Band minimum with Rashba spin–orbit coupling, in a hexagonal lattice with plane group p3m1

A spin-½ particle in the infinite plane has H = p² + 0.6 p₁σy − 0.6 p₂σx + V, where p₁ and p₂ are the components of −i∇ along ∇x and across it (on the side of ∇y), and

V = 0.6 C₁ + 0.4 C₂
C₁ = cos(2x − y) + cos(x − 2y) + cos(x + y)
C₂ = sin 2x − sin 2y − sin(2x − 2y)

The coordinates are the phases bᵢ·r of the cell's reciprocal basis, so ∇² = ∂x² + ∂x∂y + ∂y², with energies in units of ħ²b₁²/2m. Reciprocal vectors G = (h, j) have integer entries, and |G|² = h² + hj + j². Bound its least energy E₁ over all Bloch vectors.

Bounds are rounded outwards (lower ones down, upper ones up), and squared distances are rounded up. Percentages come from the printed numbers.

Term by term V ≥ −(0.6×3 + 0.4×3) = −3, and subdividing the cell proves V ≥ v = −1.64. First bound E₀, the least energy of p² + V, whose eigenfunction is positive and so fully symmetric.

function | t = p² | mean square
f₁ = 1 | 0 | 1
f₂ = sin x − sin y − sin(x − y) | 1 | 3/2
f₃ = cos(2x − y) + cos(x − 2y) + cos(x + y) | 3 | 3/2
f₄ = sin 2x − sin 2y − sin(2x − 2y) | 4 | 3/2
f₅ = sin(3x − 2y) − sin(3x − y) + sin(2x − 3y) − sin(2x + y) − sin(x − 3y) + sin(x + 2y) | 7 | 3
f₆ = cos 3x + cos 3y + cos(3x − 3y) | 9 | 3/2
f₇ = cos(4x − 2y) + cos(2x − 4y) + cos(2x + 2y) | 12 | 3/2
f₈ = sin(4x − 3y) − sin(4x − y) + sin(3x − 4y) − sin(3x + y) − sin(x − 4y) + sin(x + 3y) | 13 | 3

C₁f₁ = f₃
C₂f₁ = f₄
Vf₁ = 0.6 f₃ + 0.4 f₄
C₁f₃ = (3/2) f₁ + f₃ + f₆ + (1/2) f₇
C₂f₃ = −f₂ + (1/2) f₅ − (1/2) f₈
Vf₃ = 0.9 f₁ − 0.4 f₂ + 0.6 f₃ + 0.2 f₅ + 0.6 f₆ + 0.3 f₇ − 0.2 f₈

Orthogonal to f₁ and f₃, p² + V ≥ t + v ≥ 1 − 1.64 = −0.64. So E = −0.689 is a lower bound if the Schur complement of p² + V − E on f₁ and f₃ is nonnegative. Each other function lowers that by at most the product of its couplings over t + v − E, which leaves [[a, b], [b, c]], with
a = 0.689 − 0.24/3.049 ≥ 0.6102
c = 6.4335 − 0.24/0.049 − 0.12/6.049 − 0.54/8.049 − 0.135/11.049 − 0.12/12.049 ≥ 1.4264
b = 0.9
As a > 0 and ac ≥ b², E₀ ≥ −0.689. From above, f₁ + u f₃ has energy (1.8 u + 5.4 u²)/(1 + 1.5 u²), and u = −0.16 gives E₀ ≤ −0.144. More functions give −0.2162 ≤ E₀ ≤ −0.2161.

Without V the least energy is min [p² − 0.6 |p|] = −0.09, so E₁ ≥ −1.730. Multiplying the minimizing spinor plane wave by that eigenfunction gives E₁ ≤ E₀ − 0.09 ≤ −0.306. Completing squares, H = (p₁ + 0.3σy)² + (p₂ − 0.3σx)² − 0.18 + V. A gauge field, even a matrix one, can't bring the kinetic energy below that of the spinor's modulus, so this diamagnetic inequality gives E₁ ≥ E₀ − 0.18 ≥ −0.397. Or give a share s of p² to the spin terms and the rest to V, and add the two parts' least energies. These rows include the best of s = 0.1, 0.2, …, 0.9:

s | spin part ≥ | lattice part ≥ | E₁ ≥
0.2 | −0.450 | −0.265 | −0.715
0.4 | −0.225 | −0.339 | −0.564
0.6 | −0.150 | −0.467 | −0.617

V's symmetries, with the spin turned to match, and time reversal leave 1/12 of the zone, a triangle with corners Γ = (0, 0), M = (1/2, 0) and K = (1/3, 1/3). Keep 146 spinor waves, and use H ≥ p² − 0.6 |p| − 1.64 on the rest, with |p| ≥ |G| − max |k|, in a Schur complement at energy 0.4, to get a lower matrix. Cut the domain into cells, and let μ be the lower matrix's least eigenvalue at k, which is at most the lowest band there. For any point c, μ − |k − c|² is concave in k, so its least value at the corners bounds the whole cell. With rounded entries, eight triangles give E₁ ≥ −0.324:

corners | μ there | c | squared distance to c | least difference
Γ, (1/4, 0), (1/6, 1/6) | −0.243, −0.317, −0.319 | (0.2, 0.09) | 0.067, 0.007, 0.005 | −0.324
(1/6, 1/6), (1/3, 1/12), (1/4, 1/4) | −0.319, −0.314, −0.305 | (0.23, 0.14) | 0.004, 0.009, 0.015 | −0.323
(5/24, 1/12), (7/24, 1/24), (1/6, 1/6) | −0.318, −0.319, −0.319 | (0.23, 0.1) | 0.002, 0.004, 0.005 | −0.324
(1/4, 0), (7/24, 1/24), (5/24, 1/12) | −0.317, −0.319, −0.318 | (0.26, 0.05) | 0.004, 0.001, 0.003 | −0.321
(1/4, 0), M, (1/3, 1/12) | −0.317, −0.287, −0.314 | (0.31, 0.01) | 0.005, 0.035, 0.008 | −0.322
(1/4, 1/4), (1/3, 1/12), K | −0.305, −0.314, −0.275 | (0.33, 0.13) | 0.012, 0.003, 0.043 | −0.318
(7/24, 1/24), (1/3, 1/12), (1/6, 1/6) | −0.319, −0.314, −0.319 | (0.23, 0.1) | 0.004, 0.010, 0.005 | −0.324
(1/3, 1/12), M, K | −0.314, −0.287, −0.275 | (0.33, 0.13) | 0.003, 0.024, 0.043 | −0.318

Ritz's value at about (0.177, 0.177), found by the bisection below, gives E₁ ≤ −0.318569. The slack is the distance to the best upper bound, as a share of E₀ − E₁ ≈ 0.102. Now bisect the worst cell repeatedly, each half keeping its parent's bound if that is better. Here the corner values and distances aren't rounded.

method | E₁ ≥ | slack | time
diamagnetic | −0.397 | 77% | –
sharing, s = 0.4 | −0.564 | 241% | –
one triangle | −0.345 | 26% | 27 ms
eight triangles | −0.3226 | 4.0% | 0.3 s
30 triangles | −0.31918 | 0.60% | 1.1 s
120 triangles | −0.318616 | 0.046% | 4.4 s

So −0.318616 ≤ E₁ ≤ −0.318569. At Γ the band is at least −0.243, so the minimum isn't there. The spin terms gain between 1.13 and 1.14 times what they do without V. At other couplings:

spin–orbit terms times | E₀ − E₁ | without V | a near-best k
0.5 | [0.025, 0.026] | 0.023 | (0.11, 0.06)
1 | [0.102, 0.103] | 0.090 | (0.18, 0.18)
1.5 | [0.234, 0.236] | 0.203 | (0.33, 0.22)